Using the spin of an open shell in a 2-RDM bound: 7 electrons in 6 orbitals of the radical [CH2]C=C(N)Cl with its C2–C3 bond stretched to 2.20 Å

The radical C₃H₅ClN (SMILES [CH2]C=C(N)Cl, with its heavy atoms numbered from the left), with its C2–C3 bond stretched from 1.39 to 2.20 Å. Bond lengths in Å: C1–C2 1.36; C3–N 1.38. We keep 7 electrons in 6 delocalized ROHF/6-31G orbitals of the doublet, named by their main parts, and freeze the other 40. Filled in the mean field: 1 = σ(C2–C3) + π(C3–N), 2 = σ(C2–C3) − π(C3–N), 3 = π(C1–C2). Half filled: 4 = π*(C3–N). Empty: 5 = σ*(C2–C3), 6 = π*(C1–C2).

H = Σ h_pq E_pq + ½ Σ (pq|rs)(E_pq E_rs − δ_qr E_ps), where E_pq = a_p†a_q + b_p†b_q, and a and b annihilate up and down electrons. Our bounds are for this finite model, defined by these rounded integrals, with h_pq = h_qp, (pq|rs) = (qp|rs) = (rs|pq) and all others zero. Repulsion integrals under 15 were replaced by their mean field. All energies are in millihartree.
h11 = −2520, h22 = −2267, h33 = −1916, h44 = −2126, h55 = −2172, h66 = −1689, h12 = −83, h13 = 13, h14 = −56, h15 = 85, h23 = −9, h24 = 94, h34 = −30, h36 = 221, h45 = −18, h46 = −2, h56 = −83
(11|11) = 470, (11|22) = 328, (11|33) = 277, (11|44) = 405, (11|55) = 463, (11|66) = 294, (22|22) = 517, (22|33) = 171, (22|44) = 373, (22|55) = 282, (22|66) = 176, (33|33) = 440, (33|44) = 190, (33|55) = 343, (33|66) = 453, (44|44) = 514, (44|55) = 370, (44|66) = 199, (55|55) = 522, (55|66) = 369, (66|66) = 488
(12|12) = 73, (14|14) = 53, (15|15) = 129, (24|24) = 61, (25|25) = 25, (36|36) = 137, (45|45) = 24, (56|56) = 22
(11|12) = 58, (11|14) = 27, (11|15) = −41, (11|24) = −36, (11|36) = −68, (11|56) = 24, (22|12) = −87, (22|13) = −15, (22|14) = −31, (22|15) = −50, (22|23) = 33, (22|24) = 65, (22|25) = −20, (22|34) = 20, (22|36) = −29, (22|46) = 23, (22|56) = 20, (33|12) = 52, (33|15) = 78, (33|23) = −23, (33|24) = −16, (33|25) = 33, (33|34) = −17, (33|46) = −22, (33|56) = −18, (44|14) = 41, (44|15) = −112, (44|24) = −54, (44|25) = −46, (44|36) = −29, (44|46) = 36, (44|56) = 27, (55|12) = 84, (55|14) = 16, (55|15) = 15, (55|24) = −49, (55|35) = 18, (55|36) = −90, (55|56) = 19, (66|12) = 58, (66|15) = 84, (66|16) = 15, (66|23) = −26, (66|24) = −20, (66|25) = 36, (66|34) = −17, (66|46) = −24, (66|56) = −15
(12|23) = −17, (12|24) = −49, (12|36) = −19, (14|15) = −18, (14|24) = −17, (14|45) = −28, (15|16) = 15, (15|24) = 19, (15|25) = 52, (15|36) = −35, (15|46) = −17, (35|36) = −20, (36|56) = −15

How cheaply can we narrow the window on the energy E of the lowest doublet, and how much comes from its spin alone? The variational 2-RDM (two-electron reduced density matrix) lower bound, or bootstrap, is a semidefinite program. Its unknowns are the one- and two-body moments (expectation values), and it minimizes ⟨H⟩ under conditions that the true state meets. The moments that it finds, the minimizer, need not be those of any state. They can be taken real, and averaged over spin rotations. For an open shell, averaging over rotations makes the program smaller but the bound weaker. We start with the sum rules ⟨N⟩ = 7, ⟨E_pq N⟩ = 7⟨E_pq⟩ and ⟨S²⟩ = ¾, and with ⟨O†O⟩ ≥ 0 for every O that removes two electrons (the P condition), adds two (Q) or moves one (G). Our plan from the start is to take the state with Sz = S in place of the average over rotations. In the first step we compare that with some cheap conditions, and then we set a target for the gap. At each later step we try further conditions, going on to larger ones, up to a limit, if none gains much. We shortlist them by their results, and from that list keep the cheapest that meets the target, or else the cheapest that gains at least nine tenths as much as the best.

For orbital 1, say, α1 = a1†a1, β1 = b1†b1, α1′ = 1 − α1, n1 = E11, m1 = 2 − n1, q1 = n1 − 1, S1 is its spin, and z1, s1 and d1 project on zero, single and double occupation. A configuration lists the number of electrons in each orbital. The upper bound comes from a trial state, here the lowest doublet eigenvector, at −9391.365. Its main configurations, with their weights rounded down, are 222100 90.7%, 220102 4.0%, 022120 2.0%, 122110 1.1%, 112120 0.74%, 121111 0.20%. Numbers are computed in floating point unless they are called proved. Proved bounds are rounded outwards. Unproved energies and gains can be off by 1 in their last digit, as we round them so that they add up. Working uses the printed numbers, an expectation value given without working uses the unrounded moments, and a 0 may be a small number rounded.

Step 1. P, Q and G give −9400.199, which leaves a gap of 8.834. We show a few of the moments, rounded, in units of 10⁻⁴. We mostly pick ones that differ a lot from the trial state's, or that a test below depends on.
moment | meaning | trial state | minimizer
z3 | π(C1–C2) empty | 452 | 512
m3q4 | holes in π(C1–C2) times excess electrons in π*(C3–N) | 10 | 192
S2·S3 | spin correlation of orbital 2 and π(C1–C2) | −1 | −3
S3·S4 | spin correlation of π(C1–C2) and π*(C3–N) | −1 | 129
S4·S6 | spin correlation of π*(C3–N) and π*(C1–C2) | −3 | −134
E51 | an electron from orbital 1 to σ*(C2–C3) | 215 | 201
E64 | an electron from π*(C3–N) to π*(C1–C2) | −164 | −447
Against the trial state, the minimizer changes the terms of H that move no electrons by +14.11. Among the others, it saves most on moving an electron from orbital 1 to σ*(C2–C3) (−4.45), then a pair from orbital 1 to σ*(C2–C3) (−3.17), then two electrons from orbital 1 and π(C1–C2) to σ*(C2–C3) and π*(C1–C2) (−2.76).

In this step we search separately for inequalities that involve the total spin, and reserve up to two numbered tests for them, even if other kinds of test promise more. To find the other numbered tests, we scan thousands of simple inequalities and equations at the minimizer, and pick a few that it breaks, favouring short ones with a large estimated gain.

(1) While π(C1–C2) holds one electron, the other orbitals have spin 0 or 1, to make ½ in all. Then S3·S = ½(S² + S3² − (S − S3)²) is ¾ or −¼. So S3·S ≤ ¾ s3.
⟨S3·S⟩ = ⟨¾ s3 + S1·S3 + S2·S3 + S3·S4 + S3·S5 + S3·S6⟩ = ¾(37) + (−4) + (−3) + 129 + (−5) + (−23) ≈ 122
⟨¾ s3 − S3·S⟩ = ¾(37) − 122 ≈ −94, which is impossible. The trial state gives 18.3. Mixing in 94/112.3 ≈ 84% of the trial state would repair it, so alone it can close at most that much of the gap.

Erdahl's T1 condition is ⟨O†O + OO†⟩ ≥ 0 for any sum O of products of three annihilators. The three-body terms cancel.
(2) This tests the amplitude for moving an electron from π*(C3–N) to π*(C1–C2) with the T1 operators u = a3a4b4, v = a3b4a6 and w = a3a6b6, writing (u,v) for ⟨u†v + vu†⟩.
(u,u) = ⟨α3α4β4 + α3′α4′β4′⟩ = ⟨α3′ − α3′α4 − α3′β4 + α4β4⟩ = 530 − 270 − 356 + 45 = −51, which is already impossible
(v,v) = ⟨α3β4α6 + α3′β4′α6′⟩ = ⟨α3′ − α3′β4 − α3′α6 + β4α6⟩ = 530 − 356 − 510 + 339 = 3
(w,w) = ⟨α3α6β6 + α3′α6′β6′⟩ = ⟨α3′ − α3′α6 − α3′β6 + α6β6⟩ = 530 − 510 − 494 + 476 = 2
(u,v) = ⟨a6†a4α3′ − a6†a4β4⟩ = −23 − (−85) = 62
(u,w) = ⟨a6†b6†b4a4⟩ = 6
(v,w) = ⟨b6†b4α3′ − b6†b4α6⟩ = −32 − 3 = −35
For O = 2u − 2v − w, (O,O) = 4(−51) + 4(3) + 2 − 8(62) − 4(6) + 4(−35) = −850, which is impossible. The trial state gives 61.

(3) X = β3′ + β4 − α3′ takes integer values, so X(X − 1) ≥ 0.
⟨½X(X − 1)⟩ = ⟨α3′ − α3′β3′ − α3′β4 + β3′β4⟩ = 530 − 512 − 356 + 270 = −68, which is impossible. The trial state gives 16.5. So alone it can close at most 68/84.5 ≈ 80% of the gap.

T2 is like T1, but for products of a creator followed by two annihilators. Braces limit O to some orbitals. Three sets in braces give the orbitals for each of O's three factors. Doublet or quartet limits O to that spin. We can ask that a few orbitals have a positive reduced density matrix, with only the electron numbers and spins that the other orbitals can complete. Its higher moments are new unknowns, shared with any other condition on those orbitals.
A condition's cost is its number of Lagrange multipliers: one for an equation or inequality, and r(r + 1)/2 for each spin block with r rows, which makes 2034 for P, Q and G. Its least eigenvalue is that of its matrix at the current minimizer, in the moments' units, with a row for each distinct product of operators. Its gain is the rise in the bound when we add it and solve again. A density matrix has a row for each allowed state. Higher moments are chosen to make the least eigenvalue as large as possible, even where kept conditions share them.
Instead of averaging over rotations, we can take the member |ψ⟩ of the multiplet with Sz = S. Its up and down moments are then separate unknowns, the sum rules say that N↑ − 4, N↓ − 3 and S₊ = Σ a_p†b_p annihilate it, and each block has one change in Sz instead of one spin.
To search for good orbitals for a type of condition, we estimate the gains of many choices, solve with up to three of the most promising, and list the best. Other candidates may just take the orbitals of a numbered test. In all we solve with 14 conditions, and list 11.
condition | cost | least eigenvalue | gain
(1) alone | 1 | – | 0.063
(3) alone | 1 | – | 0.082
(1) for every choice of orbitals | 6 | – | 0.063
density matrix of {3,4} | 15 | −62 | 0.201
T1 on {3,4,6} | 37 | −165 | 0.687
(2) for every choice of orbitals | 120 | – | 0.387
quartet T2 on {3,4,6}†{1,3,4,6}{3,4,5,6} | 465 | −79 | 0.878
density matrix of {1,2,4,5} | 846 | −5.2 | 4.731
density matrices of {1,2,4,5} and {1,3,4,5} | 1692 | −5.4 | 5.624
doublet T2 on {1,2,3,5}†{4,5}{1,2,3,4} | 1830 | −213 | 3.034
P, Q and G for Sz = S | 5772 | – | 6.111
Taking Sz = S gains most in this table, but we put a low cap on the others' cost. Adding all of T1 instead would gain 6.588 at a cost of 2695. As planned, we take Sz = S from now on, and the gap falls to 2.723. We set a target of 0.3.

Step 2.
moment | meaning | trial state | minimizer
d5 | σ*(C2–C3) doubly occupied | 301 | 323
m3n5 | holes in π(C1–C2) times electrons in σ*(C2–C3) | 139 | 691
α3 − β3 | spin density of π(C1–C2) | 8 | 47
α4 − β4 | spin density of π*(C3–N) | 9799 | 9695
E51E63 | electrons from orbital 1 to σ*(C2–C3) and from π(C1–C2) to π*(C1–C2) | 894 | 1129

(4) This tests the amplitude for moving an electron from orbital 1 to σ*(C2–C3) with the T2 operators u = a5†b1b5, v = a4†b4b5 and w = a5†b1b6.
(u,u) = ⟨β1α5′β5 + β1′α5β5′⟩ = ⟨β5 + β1′α5 − β1′β5 − α5β5⟩ = 394 + 352 − 343 − 323 = 80
(v,v) = ⟨α4′β4β5 + α4β4′β5′⟩ = ⟨α4 − α4β4 − α4β5 + β4β5⟩ = 9844 − 30 − 369 + 51 = 9496
(w,w) = ⟨β1α5′β6 + β1′α5β6′⟩ = ⟨β6 + β1′α5 − β1′β6 − α5β6⟩ = 486 + 352 − 152 − 173 = 513
(u,v) = ⟨−a5†b4†b1a4⟩ = −943
(u,w) = ⟨b6†b5 − b6†b5β1′ − b6†b5α5⟩ = −18 − 13 − 24 = −55
(v,w) = 0
For O = 10u + v + w, (O,O) = 100(80) + 9496 + 513 + 20(−943) + 20(−55) + 2(0) = −1951, which is impossible. The trial state gives 990.

(5) In a doublet, the spins of orbital 1 and σ*(C2–C3) are correlated equally along every axis, since 3 S1z S5z − S1·S5 has spin 2, which can't couple ½ to ½.
⟨3 S1z S5z − S1·S5⟩ = ⟨−½ α1′α5 + ½ β1′α5 + ½ α1′β5 + a1†b5†b1a5 − ½ β1′β5⟩ = −½(311) + ½(352) + ½(273) + 2 − ½(343) = −12.5, which is impossible.

T2′ extends T2 by letting each of its two squares add its own single annihilators, on any of the same orbitals, to O. Spin-resolved P, Q and G count only the part of O|ψ⟩ whose spin equals its Sz = M ≥ 0. With O′ = [S₊, O] and O″ = [S₊, O′], its squared norm is ⟨O†O⟩ − ⟨O′†O′⟩/(2M + 2) + ⟨O″†O″⟩/(2(2M + 2)(2M + 3)). The quadrupole sum rules say that all two-body operators of spin 2 have zero expectation in a doublet.
We solve with 15 conditions, and list 11.
condition | cost | least eigenvalue | gain
(4) with any coefficients | 6 | −19 | 0.086
T2 on {4,6} | 116 | −9.0 | 0.003
quadrupole sum rules | 120 | – | 0.407
T2′ on {4,6} | 216 | −11 | 0.007
T1 on {3,4,5,6} | 620 | −41 | 0.495
density matrices of {1,3,6}, {1,4,5} and {3,5,6} | 654 | – | 0.834
T2 on {4,5}†{1,4}{5,6} | 672 | −22 | 0.109
spin-resolved Q | 786 | −45 | 0.107
spin-resolved P | 786 | −22 | 0.055
T2 on {1,5}†{3,4}{1,4,6} | 1166 | −31 | 0.187
spin-resolved G | 3294 | −58 | 0.459
We keep the density matrices of {1,3,6}, {1,4,5} and {3,5,6}, and the gap falls to 1.889.

Step 3.
moment | meaning | trial state | minimizer
m1m3 | holes in orbital 1 times holes in π(C1–C2) | 88 | 188
α3 − β3 | spin density of π(C1–C2) | 8 | 32
α4 − β4 | spin density of π*(C3–N) | 9799 | 9726
S4·S6 | spin correlation of π*(C3–N) and π*(C1–C2) | −3 | −26
E51E63 | electrons from orbital 1 to σ*(C2–C3) and from π(C1–C2) to π*(C1–C2) | 894 | 1097

(6) In a doublet, the spins of π*(C3–N) and σ*(C2–C3) are correlated equally along every axis, since S4·S5 − 3 S4z S5z has spin 2, which can't couple ½ to ½.
⟨S4·S5 − 3 S4z S5z⟩ = ⟨−½ α4α5 + ½ β4α5 + ½ α4β5 − a4†b5†b4a5 − ½ β4β5⟩ = −½(356) + ½(114) + ½(366) − 56 − ½(31) = −9.5, which is impossible.

We solve with 20 conditions, and list 12. From a long list like this one we also drop some at random, but never the best of all.
condition | cost | least eigenvalue | gain
quadrupole sum rules | 120 | – | 0.178
T2′ on {4,6} | 216 | −5.6 | 0.002
T1 on {3,4}{3,4,6}{4,5,6} | 440 | −24 | 0.171
T1 on {3,4,5,6} | 620 | −25 | 0.215
density matrices of {1,4,6}, {3,4,6} and {4,5,6} | 654 | – | 0.163
spin-resolved Q | 786 | −8.7 | 0.036
spin-resolved P | 786 | −8.1 | 0.019
T2 on {3,4,6} | 1422 | −21 | 0.048
T2′ on {3,4,6} | 1896 | −23 | 0.054
T1 on {1,3,4,5,6} | 2660 | −35 | 0.491
spin-resolved G | 3294 | −28 | 0.211
T2 on {1,3,4,5,6}†{3,5,6}{3,5,6} | 3900 | −19 | 0.105
We keep T1 on {1,3,4,5,6}, and the gap falls to 1.398.

Step 4.
moment | meaning | trial state | minimizer
m1n5 | holes in orbital 1 times electrons in σ*(C2–C3) | 1186 | 1222
n5n6 | electrons in σ*(C2–C3) times electrons in π*(C1–C2) | 132 | 215
α3 − β3 | spin density of π(C1–C2) | 8 | 21
α4 − β4 | spin density of π*(C3–N) | 9799 | 9758
E51E63 | electrons from orbital 1 to σ*(C2–C3) and from π(C1–C2) to π*(C1–C2) | 894 | 1064
Against the trial state, the minimizer changes the terms of H that move no electrons by +3.39. Among the others, it saves most on moving two electrons from orbital 1 and π(C1–C2) to σ*(C2–C3) and π*(C1–C2) (−1.19), then two electrons from orbitals 1 and 2 to σ*(C2–C3) (−0.53), then an electron from orbital 1 to σ*(C2–C3) (−0.46).

(7) This tests the amplitude for moving an electron from orbital 1 to orbital 2 with the T1 operators u = b1a5b5, v = b2a5b5 and w = a1b5b6.
(u,u) = ⟨β1α5β5 + β1′α5′β5′⟩ = ⟨β1′ − β1′α5 − β1′β5 + α5β5⟩ = 405 − 344 − 320 + 308 = 49
(v,v) = ⟨β2α5β5 + β2′α5′β5′⟩ = ⟨β2′ − β2′α5 − β2′β5 + α5β5⟩ = 73 − 64 − 64 + 308 = 253
(w,w) = ⟨α1β5β6 + α1′β5′β6′⟩ = ⟨α1′ − α1′β5 − α1′β6 + β5β6⟩ = 299 − 262 − 33 + 37 = 41
(u,v) = ⟨−b2†b1 + b2†b1α5 + b2†b1β5⟩ = −(−129) + (−125) + (−122) = −118
(u,w) = ⟨a1†b6†b1a5⟩ = −12
(v,w) = ⟨a1†b6†b2a5⟩ = 9
For O = 7u + 3v + w, (O,O) = 49(49) + 9(253) + 41 + 42(−118) + 14(−12) + 6(9) = −351, which is impossible. The trial state gives 99. So alone it can close at most 351/450 ≈ 78% of the gap.

We solve with 16 conditions, and list 12.
condition | cost | least eigenvalue | gain
(7) alone | 1 | – | 0.023
(7) with any coefficients | 6 | −6.0 | 0.024
quadrupole sum rules | 120 | – | 0.105
density matrix of {1,2,5} | 218 | – | 0.133
T1 on {3,4,5,6} | 620 | 0.19 | 0.000
spin-resolved P | 786 | −0.57 | 0.005
spin-resolved Q | 786 | −5.0 | 0.038
density matrices of {1,2,3}, {1,2,4}, {1,2,5} and {1,2,6} | 872 | – | 0.140
spin-resolved G | 3294 | −16 | 0.166
T2 on {1,2,3,5,6}†{3,5,6}{3,5,6} | 3900 | −3.8 | 0.012
T2 on {1,2,4,5,6}†{4,5}{1,2,4,5} | 7960 | −10 | 0.156
all of T1 | 8610 | −19 | 0.605
The last addition has cut the gain of T1 on {3,4,5,6} from 0.215 to 0.000. We keep all of T1, and the gap falls to 0.793.

Step 5.
moment | meaning | trial state | minimizer
m3n5 | holes in π(C1–C2) times electrons in σ*(C2–C3) | 139 | 191
n5n6 | electrons in σ*(C2–C3) times electrons in π*(C1–C2) | 132 | 173
α3 − β3 | spin density of π(C1–C2) | 8 | 20
α4 − β4 | spin density of π*(C3–N) | 9799 | 9778
E51E63 | electrons from orbital 1 to σ*(C2–C3) and from π(C1–C2) to π*(C1–C2) | 894 | 1018

The Brillouin conditions are ⟨[H, E_pq]⟩ = 0, which holds in any eigenstate.
We solve with 12 conditions, and list 11.
condition | cost | least eigenvalue | gain
Brillouin conditions | 15 | – | 0.000
quadrupole sum rules | 120 | – | 0.038
spin-resolved Q | 786 | −1.7 | 0.013
spin-resolved P | 786 | −0.06 | 0.000
density matrices of {1,2,3}, {1,2,4}, {1,2,5} and {1,2,6} | 872 | – | 0.014
spin-resolved G | 3294 | −5.9 | 0.050
T2 on {1,2,3,4,5,6}†{4}{1,2,3,4,6} | 6762 | −2.0 | 0.005
T2′ on {1,3,5,6} | 9912 | −2.2 | 0.013
T2′ on {1,2,3,4,5,6}†{1,5}{1,2,3,4,5} | 24456 | −8.8 | 0.184
T2′ on {1,3,4,5,6} | 36960 | −9.3 | 0.135
T2 on {1,2,3,4,5,6}†{1,3,4,5,6}{1,3,4,5,6} | 47970 | −8.0 | 0.276
We keep T2 on {1,2,3,4,5,6}†{1,3,4,5,6}{1,3,4,5,6}, and the gap falls to 0.517.

Step 6.
moment | meaning | trial state | minimizer
s4 | π*(C3–N) singly occupied | 9963 | 9954
α3 − β3 | spin density of π(C1–C2) | 8 | 16
α4 − β4 | spin density of π*(C3–N) | 9799 | 9780
S4·S6 | spin correlation of π*(C3–N) and π*(C1–C2) | −3 | −9
E51E63 | electrons from orbital 1 to σ*(C2–C3) and from π(C1–C2) to π*(C1–C2) | 894 | 961

condition | cost | least eigenvalue | gain
Brillouin conditions | 15 | – | 0.007
quadrupole sum rules | 120 | – | 0.019
spin-resolved Q | 786 | −0.90 | 0.006
spin-resolved P | 786 | 0.06 | 0.000
spin-resolved G | 3294 | −1.3 | 0.023
T2 on {1,2,3,5,6}†{1,2,5,6}{1,2,3,4,5,6} | 58100 | −5.5 | 0.129
The last addition has raised the gain of the Brillouin conditions from 0.000 to 0.007. We keep T2 on {1,2,3,5,6}†{1,2,5,6}{1,2,3,4,5,6}, and the gap falls to 0.388.

We stop here, as the conditions have grown too costly.

The bound falls short of the target. All three spin-resolved conditions and the quadrupole sum rules, in place of our additions, would leave 1.952. Leaving out each addition in turn would lose 0.000, 0.000, 0.061, 0.084 and 0.129. For comparison, P, Q and G for Sz = S would leave 0.821 with all of T1 at a cost of 8610, or 0.071 with all of T2′ at a cost of 109632.

For the conditions that we kept, the Lagrange multipliers write H as a constant plus terms with nonnegative expectation values (a sum-of-squares certificate, too long to print). Rounding them and the trial state, checking in exact arithmetic and rounding the result outwards proves −9391.754 ≤ E ≤ −9391.365.
Evaluating the certificate in the trial state shows where the remaining gap is, rounded so as to add up: 0.002 in P, 0.029 in Q, 0.123 in G, 0.039 in all of T1, 0.091 in T2 on {1,2,3,4,5,6}†{1,3,4,5,6}{1,3,4,5,6} and 0.104 in T2 on {1,2,3,5,6}†{1,2,5,6}{1,2,3,4,5,6}. The other conditions have under 0.001 each.